28 particles with the Yukawa repulsion exp(−2r)/r in a periodic 2D cell

28 identical classical particles lie in a periodic cell of area 28, which is a rhombus with cos γ = 1/4. They and their images interact by v(r) = exp(−2r)/r. Enclose e₀, the least value of the energy per particle e.

Bounds, including those on the frustration, are rounded outwards (lower ones down, upper ones up). Gaps come from the printed bounds.

The edges are 5.378, 5.378, and the wave exp(2πik·x) with indices (n₁ n₂) has k² = q/54.222, where q = 2n₁² + 2n₂² − n₁n₂. Take Ewald's split v = s + w with s = ∫ exp(−τr²) exp(−1/τ) dτ/√(πτ) over τ > π, and let a hat denote the Fourier transform. Then e = b + ½ Σ s(r) + ½ Σ m ŵ(k). The first sum is over a particle's partners and images, averaged over particles, and the second over k ≠ 0, with m = |Σ exp(2πik·x)|²/784. The constant is b = [ŵ(0) − w(0)]/2 = 0.36505. Both sums are nonnegative, so e₀ ≥ 0.3650.

A Bravais lattice fits if its reciprocal basis has integer indices with determinant ±28. The best found are:
basis | q | first three r (partners) | ½ Σ s | ½ Σ m ŵ | e, at most
(3 5) (5 −1) | 53, 57 | 0.989 (2), 1.025 (2), 1.303 (2) | 0.01871 | 0.01615 | 0.39991
(5 2) (1 6) | 48, 68 | 0.941 (2), 1.12 (2), 1.215 (2) | 0.02008 | 0.01722 | 0.40235
(4 4) (3 −4) | 48, 62 | 0.941 (2), 1.069 (2), 1.344 (2) | 0.02098 | 0.01797 | 0.40400
(1 5) (6 2) | 47, 68 | 0.931 (2), 1.12 (2), 1.237 (2) | 0.021034 | 0.017980 | 0.40407
The best of 304 numerical descents is lower by 0.00255. A particle's nearest partners average 0.21 at 0.96, 1.29 at 0.98–1.02, 2 at 1.03–1.07, 1.79 at 1.10–1.14, 0.14 at 1.19 and 0.14 at 1.23, and its verified energy gives e₀ ≤ 0.39736.

Following Delsarte and Yudin, move a function g(x) = Σ g_k cos(2πk·x)/28 from the first sum to the second. Both stay nonnegative if g lies below s summed over images and g_k ≥ −ŵ(k), and the bound rises by [g₀ − g(0)]/2. Linear programs find g, and Taylor bounds on boxes prove the inequality. Gaps are relative to the 0.0323 between b and the upper bound. Unused waves have g_k = 0, so their ½ Σ m ŵ is dropped, which is listed for the best trial on the same scale. The relaxed (dual) optimum can give an unused wave an impossible m ≤ −0.002, and the first with k² < 5.5 is named.
q up to | waves | lower bound | gap | dropped | violated | seconds
18 | 30 | 0.3676 | 92% | 46% | m(2 −2) = −0.82 | 0.1
32 | 58 | 0.3770 | 63% | 44% | m(4 −1) = −0.33 | 0.2
57 | 94 | 0.3806 | 52% | 25% | m(6 3) = −0.035 | 0.5
120 | 192 | 0.39370 | 11% | under 0.1% | m(8 1) = −0.026 | 0.4
180 | 290 | 0.39427 | 9.6% | under 0.1% | m(8 −4) = −0.071 | 0.95
272 | 448 | 0.39429 | 9.5% | under 0.1% | m(12 1) = −0.079 | 0.6
So 0.39429 ≤ e₀ ≤ 0.39736.

Some waves of the best certificate, with m averaged over those related by symmetry (uncertified; 0 means zero within the solvers' tolerance):
indices | number | q | k | ŵ | ŵ + g_k | m, relaxed | m, trial
(1 0) | 4 | 2 | 0.192 | 0.945 | 0.970 | 0 | 3×10⁻⁵
(1 1) | 2 | 3 | 0.235 | 0.811 | 0.833 | 0 | 2×10⁻⁹
(1 −1) | 2 | 5 | 0.304 | 0.614 | 0.628 | 0 | 0.0002
(3 −2) | 4 | 32 | 0.768 | 0.0446 | 0.0270 | 0 | 0.0053
(3 −3) | 2 | 45 | 0.911 | 0.0161 | 0.0028 | 0 | 0.0011
(5 1) | 4 | 47 | 0.931 | 0.0139 | 0.0014 | 0 | 0.0001
(4 −2) | 4 | 48 | 0.941 | 0.0129 | 0.0014 | 0 | 0.0015
(4 4) | 2 | 48 | 0.941 | 0.0129 | 0.0015 | 0 | 0.011
(5 2) | 4 | 48 | 0.941 | 0.0129 | 0.00082 | 0 | 0.043
(5 0) | 4 | 50 | 0.960 | 0.0111 | 0.00018 | 0 | 0.00050
(5 3) | 4 | 53 | 0.989 | 0.00888 | 0 | 0.11 | 0.27
(5 −1) | 4 | 57 | 1.025 | 0.00663 | 0 | 0.24 | 3×10⁻⁵
(4 −3) | 4 | 62 | 1.069 | 0.00463 | 0 | 0.21 | 0.48
(5 4) | 4 | 62 | 1.069 | 0.00463 | 0 | 0.29 | 0.065
(5 −2) | 4 | 68 | 1.120 | 0.00302 | 0 | 0.14 | 0.0022
(6 1) | 4 | 68 | 1.120 | 0.00302 | 0 | 0.22 | 0.26
(6 2) | 4 | 68 | 1.120 | 0.00302 | 0 | 0.16 | 0.16
(6 0) | 4 | 72 | 1.152 | 0.00228 | 0 | 0.10 | 0.0014
(6 3) | 4 | 72 | 1.152 | 0.00228 | 0 | 0.040 | 0.094
(5 5) | 2 | 75 | 1.176 | 0.00185 | 0.00012 | 0 | 0.0002
(4 −4) | 2 | 80 | 1.215 | 0.00131 | 0.0016 | 0 | 0.0027
Over all waves, and from unrounded values, the trial's ½ Σ (ŵ + g_k) m is 42% of the gap, with 9% from (3 −2), and its pairs' s − g is the rest.

The infinite triangular crystal has e = 0.393543. This cell provably frustrates it, by between 0.00074 and 0.0039 per particle.